Young-diagram inequalities for the SU(4) ladder with alternating rungs

For each n ∈ ℤ, the sites aₙ, bₙ, cₙ and dₙ have four states (colours), P swaps two sites, and

H = Σₙ [4 [P(aₙ, cₙ) + P(bₙ, dₙ) + P(cₙ, aₙ₊₁) + P(dₙ, bₙ₊₁)] + P(aₙ, bₙ) + 3 P(cₙ, dₙ)].

Bound the ground-state energy per cell, e, in exact rationals.

Bounds are rounded outwards (lower ones down, upper ones up), but values after ≈ are rounded to the nearest. The gap and percentages come from the printed bounds.

Averaged over n, let x = ⟨P(aₙ, cₙ) + P(bₙ, dₙ) + P(cₙ, aₙ₊₁) + P(dₙ, bₙ₊₁)⟩/4, y = ⟨P(aₙ, bₙ)⟩ and z = ⟨P(cₙ, dₙ)⟩, so that e = 16x + y + 3z. A block here is two groups of sites, with one coupling inside each and one between them. The sum P(A) of all swaps in a group equals Σ(column − row) over the boxes of its Young diagram, which has at most four rows and is written by row lengths. The swaps across are P(A; B) = P(A ∪ B) − P(A) − P(B), and α⊗β → γ gives the diagrams of A, B and A ∪ B. A block's lowest level, averaged over its images under the lattice's symmetries, is a linear inequality on the means, and a linear program combines these.

Single bonds give x ≥ −1, y ≥ −1 and z ≥ −1, so e ≥ −16 − 1 − 3 = −20. Such blocks of three, four, five or six gain nothing in x, y and z alone.

Bring in the uncoupled p = ⟨P(cₙ, cₙ₊₁) + P(dₙ, dₙ₊₁)⟩/2, which must cancel in the end:
- P(a₁, d₁, a₂, c₂; c₁) is least for [211]⊗[1] → [2111], at −5 + 2 = −3, so 2x + z + p ≥ −3.
- 2P(c₁, c₂; a₂) − P(c₁, c₂) is least for [11]⊗[1] → [111], at 2(−3 + 1) − (−1) = −3, tied with [2]⊗[1] → [21], so 4x − p ≥ −3.
Then e = (8/3)(2x + z + p) + (8/3)(4x − p) + y + (1/3)z ≥ −8 − 8 − 1 − 1/3 = −52/3 ≈ −17.3333. An optimal point is x = −5/6, y = −1, z = −1, p = −1/3.

Bring in the uncoupled q = ⟨P(aₙ, dₙ) + P(bₙ, cₙ) + P(cₙ, bₙ₊₁) + P(dₙ, aₙ₊₁)⟩/4, which must cancel in the end:
- 3P(c₁, b₂, c₂; a₂) − P(c₁, b₂, c₂) is least for [111]⊗[1] → [1111], at 3(−6 + 3) − (−3) = −6, tied with [21]⊗[1] → [211] and [3]⊗[1] → [31], so 6x + 3y − p − 2q ≥ −6.
- P(d₁, a₂, b₂, c₂; c₁, d₂) is least for [211]⊗[2] → [2211], at −5 + 2 − 1 = −4, tied with [22]⊗[11] → [2211], [22]⊗[2] → [222] and [31]⊗[11] → [3111], so x + z + p + q ≥ −2.
- 2P(b₁, c₁; d₁) − P(b₁, c₁) is least for [11]⊗[1] → [111], at 2(−3 + 1) − (−1) = −3, tied with [2]⊗[1] → [21], so 2x + 2z − q ≥ −3.
Then e = (1/3)(6x + 3y − p − 2q) + (59/33)(2x + z + p) + (28/33)(x + z + p + q) + (2/11)(2x + 2z − q) + (76/33)(4x − p) ≥ −2 − 59/11 − 56/33 − 6/11 − 76/11 = −545/33 ≈ −16.5152. An optimal point is x = −10/11, y = −1/3, z = −6/11, p = −7/11, q = 1/11.

All two-group blocks of up to six among seven consecutive sites (ordered a₁, b₁, c₁, d₁, a₂, …), with 10 unknowns, give e ≥ −3437/211 ≈ −16.2891 from 10 inequalities, a separate certificate that is not printed. The uncoupled p and q were picked with hindsight, by trying subsets of the means in this program's certificate.

From above, take products of antisymmetrized blocks. A swap is −1 inside one, and between blocks its mean is the chance of equal colours. Periods of 1, 2 and 3 cells were searched.
- Single sites, repeated every cell: give colour 1 to a₁, d₁ and colour 2 to b₁, c₁. Then x = 0, y = 0 and z = 0, so e ≤ 0.
- Pairs, repeated every two cells: antisymmetrize a₁c₁ in colours {1, 2}, b₁d₁ in colours {3, 4}, a₂c₂ in colours {3, 4} and b₂d₂ in colours {1, 2}. Then x = (−4×1 + 4×0)/8 = −1/2, y = 0 and z = 0, so e ≤ −8.
- Up to four sites, repeated every cell: antisymmetrize a₁b₁c₁d₁ in a singlet. Then x = (−2×1 + 2×1/4)/4 = −3/8, y = −1 and z = −1, so e ≤ −10.

Numerically, weighted clusters of 8 sites certify e ≥ −15.700 (0.8 s for the best cluster tried), and a matrix-product state of bond dimension 32 certifies e ≤ −12.787 (8 s). The gap between the rational bounds −3437/211 (from all two-group blocks) and −10 is 6.29, about 35% of the best upper bound's depth below the infinite-temperature energy of 5.

The matrix-product state has x = −0.671, y = −0.451, z = −0.535, p = −0.021 and q = 0.0001 (uncertified).